The saturation field of the extended Hubbard model on the anisotropic triangular lattice

Spin-½ electrons move on an infinite two-dimensional lattice. The bond vectors, in the lattice basis, are of two types:
  α (sides): (1,0), (0,1), with t = 1, V = 1
  β (one diagonal): (1,1), with t = 0.8, V = 0.8
Each site has six bonds.

  H = Σ_bonds [−t T_ij + V n_i n_j] + Σ_sites U d_i,

with T_ij = Σ_σ (c†_iσ c_jσ + h.c.), n_i = n_i↑ + n_i↓ and d_i = n_i↑ n_i↓. Here U = 5. There is n = 1 electron per site. A field adds −ω times the total Sᶻ. What is the least ω = ω_c at which the state with all spins up is a ground state?

Bounds are rounded outwards (lower ones down, upper ones up), and Lanczos's values of Δ up; a tiny safety margin can shift even round values. Percentages come from the printed bounds.

A lower bound on ω_c. The polarized state cannot hop, and is an eigenstate of H with energy 2.8 per site. If one flipped spin changes H by Δ, a dilute gas of them wins for ω < −Δ. Apply S⁻_i, summed over the cells R with phase exp(ik·R) at k = (π, π). Lanczos's recursion from this state has the diagonal elements 0, 4, 4.68, ≈5.1286, ≈4.9140 and squared couplings 16, 20, 15.3536, ≈17.045. Numbers marked ≈ are rounded from exact fractions, which the later steps use. Two vectors give Δ = 2 − √(4 + 16) ≤ −2.4721, and further ones −3.3197, −3.5685 and −3.6599.
A larger basis has every configuration, up to translation, that H reaches in a few steps from a flip within one site. With 127 of them, the lowest Δ is about 0.000 at k = (0, 0), −1.601 at (0, π/2), −3.073 at (0, π), −2.873 at (2π/3, −2π/3), −3.952 at (2π/3, 2π/3), −3.581 at (π, π/2) and −3.714 at (π, π). At k = (2π/3, 2π/3) the proved bounds are:
steps | configurations | ω_c is at least
1 | 7 | 2.8992
2 | 19 | 3.6488
3 | 37 | 3.8521
4 | 61 | 3.9184
6 | 127 | 3.9519
9 | 271 | 3.9577
12 | 469 | 3.9581
The flip can also fall apart. A hole at k = (2π/3, 2π/3) changes H by at most −8.3999, and a distant down electron at k = (0, 0) by at most 5.0000, so ω_c ≥ 3.3999, which is no better.

An upper bound. Spread the terms of one cell of H − ωSᶻ − μ Σ n_i over equivalent places in a cluster operator h, or in several (I, II, …). The whole is then a positive sum of symmetric copies of these, so if all spins up is lowest in each, it is an exact ground state. The table has the least ω for which this was proved, with each type of term's total shared equally and with the shares optimized. In equal sharing, each of several clusters counts once for every symmetric copy that it has per cell. Sites are named by position, so 10 is the site at (1,0).
row | sites | bonds | equal weights | optimized | excess over 3.9581 | seconds
(a) | 00 01; 00 11 | 1α; 1β | 12.511 | 11.505 | 191% | <0.1
(b) | 00 01 11 | 2α 1β | 7.695 | 7.083 | 79% | <0.1
(c) | 00 01 10 11 | 4α 1β | 8.620 | 6.310 | 59% | 0.1
(d) | 00 01 02 11 12 | 5α 2β | 7.667 | 5.831 | 47% | 0.4
(e) | 00 01 02 10 11 12 | 7α 2β | 7.320 | 5.573 | 41% | 0.7
(f) | 00 01 10 11 12 21 | 6α 3β | 9.015 | 5.512 | 39% | 0.6
(g) | 00 01 10 11 12 21 22 | 8α 4β | 8.651 | 5.274 | 33% | 3

Row (a), with sites numbered from 1 as listed, has bonds α 12 in I and β 12 in II. At ω = 11.51 and μ = 5.784, take
  h on I = −2 T_12 + 3.572(d_1 + d_2)/2 + 2 n_1 n_2 − 3.911(n_1 + n_2)/2 − 8.221(Sᶻ_1 + Sᶻ_2)/2.
  h on II = −0.8 T_12 + 1.428(d_1 + d_2)/2 + 0.8 n_1 n_2 − 1.873(n_1 + n_2)/2 − 3.289(Sᶻ_1 + Sᶻ_2)/2.
All spins up has −6.0215 and −2.7175. With Sᶻ lower by ½, 1, 3/2, … the lowest levels exceed that by about 0.01, 0.002, 4.12, 8.22 on I; 0.16, 0.0009, 1.80, 3.29 on II. So ω_c ≤ 11.51. The table's 11.505 has a separate certificate, not shown, with less rounded coefficients.

Row (b) has bonds α 12 23, β 13. At ω = 7.09 and μ = 5.723, take
  h = −2(T_12 + T_23)/2 − 0.8 T_13 + 2.812(d_1 + d_3)/2 + 2.188 d_2 + 2(n_1 n_2 + n_2 n_3)/2 + 0.8 n_1 n_3 − 3.339(n_1 + n_3)/2 − 2.384 n_2 − 4.371(Sᶻ_1 + Sᶻ_3)/2 − 2.719 Sᶻ_2.
All spins up has −6.468. The levels exceed that by about 0.16, 0.002, 0.02, 2.16, 4.95, 7.09. So ω_c ≤ 7.09. The table's 7.083 has a separate certificate.

Row (e) has bonds α 12 14 23 25 36 45 56, β 15 26. At ω = 5.58 and μ = 7.156, take
  h = −0.399(T_12 + T_56)/2 − 0.596(T_14 + T_36)/2 − 0.604(T_23 + T_45)/2 − 0.401 T_25 − 0.8(T_15 + T_26)/2 + 1.272(d_1 + d_6)/2 + 3.388(d_2 + d_5)/2 + 0.34(d_3 + d_4)/2 + 1.141(n_1 n_2 + n_5 n_6)/2 − 0.408(n_1 n_4 + n_3 n_6)/2 + 0.46(n_2 n_3 + n_4 n_5)/2 + 0.807 n_2 n_5 + 0.8(n_1 n_5 + n_2 n_6)/2 − 1.816(n_1 + n_6)/2 − 5.209(n_2 + n_5)/2 − 0.131(n_3 + n_4)/2 − 1.728(Sᶻ_1 + Sᶻ_6)/2 − 2.603(Sᶻ_2 + Sᶻ_5)/2 − 1.249(Sᶻ_3 + Sᶻ_4)/2.
All spins up has −7.146. The levels exceed that by about 0.05, 0.001, 0.009, 0.17, 0.32, 0.54, 1.09, 1.71, 2.59, 3.30, 4.75, 5.58. So ω_c ≤ 5.58. The table's 5.573 has a separate certificate.

Row (f) has bonds α 12 13 24 34 45 46, β 14 25 36. At ω = 5.52 and μ = 7.067, take
  h = −0.527(T_12 + T_13)/2 − 1.001(T_24 + T_34)/2 − 0.472(T_45 + T_46)/2 − 0.422 T_14 − 0.378(T_25 + T_36)/2 + 0.586 d_1 + 1.049(d_2 + d_3)/2 + 2.964 d_4 + 0.401(d_5 + d_6)/2 − 0.386(n_1 n_2 + n_1 n_3)/2 + 0.933(n_2 n_4 + n_3 n_4)/2 + 1.453(n_4 n_5 + n_4 n_6)/2 + 0.899 n_1 n_4 − 0.099(n_2 n_5 + n_3 n_6)/2 − 0.602 n_1 − 0.65(n_2 + n_3)/2 − 4.38 n_4 − 1.435(n_5 + n_6)/2 − 0.907 Sᶻ_1 − 1.91(Sᶻ_2 + Sᶻ_3)/2 − 1.887 Sᶻ_4 − 0.816(Sᶻ_5 + Sᶻ_6)/2.
All spins up has −7.027. The levels exceed that by about 0.07, 0.001, 0.006, 0.02, 0.11, 0.29, 0.76, 1.26, 1.92, 2.70, 4.64, 5.52. So ω_c ≤ 5.52. The table's 5.512 has a separate certificate.

Row (g) is best, and equal weights reach only 7.32. Result: 3.9581 ≤ ω_c ≤ 5.274. So no larger complex can lie more than 1.3159 per flip below the best of the trial states. The upper bound comes from row (g), by a separate certificate that is not shown.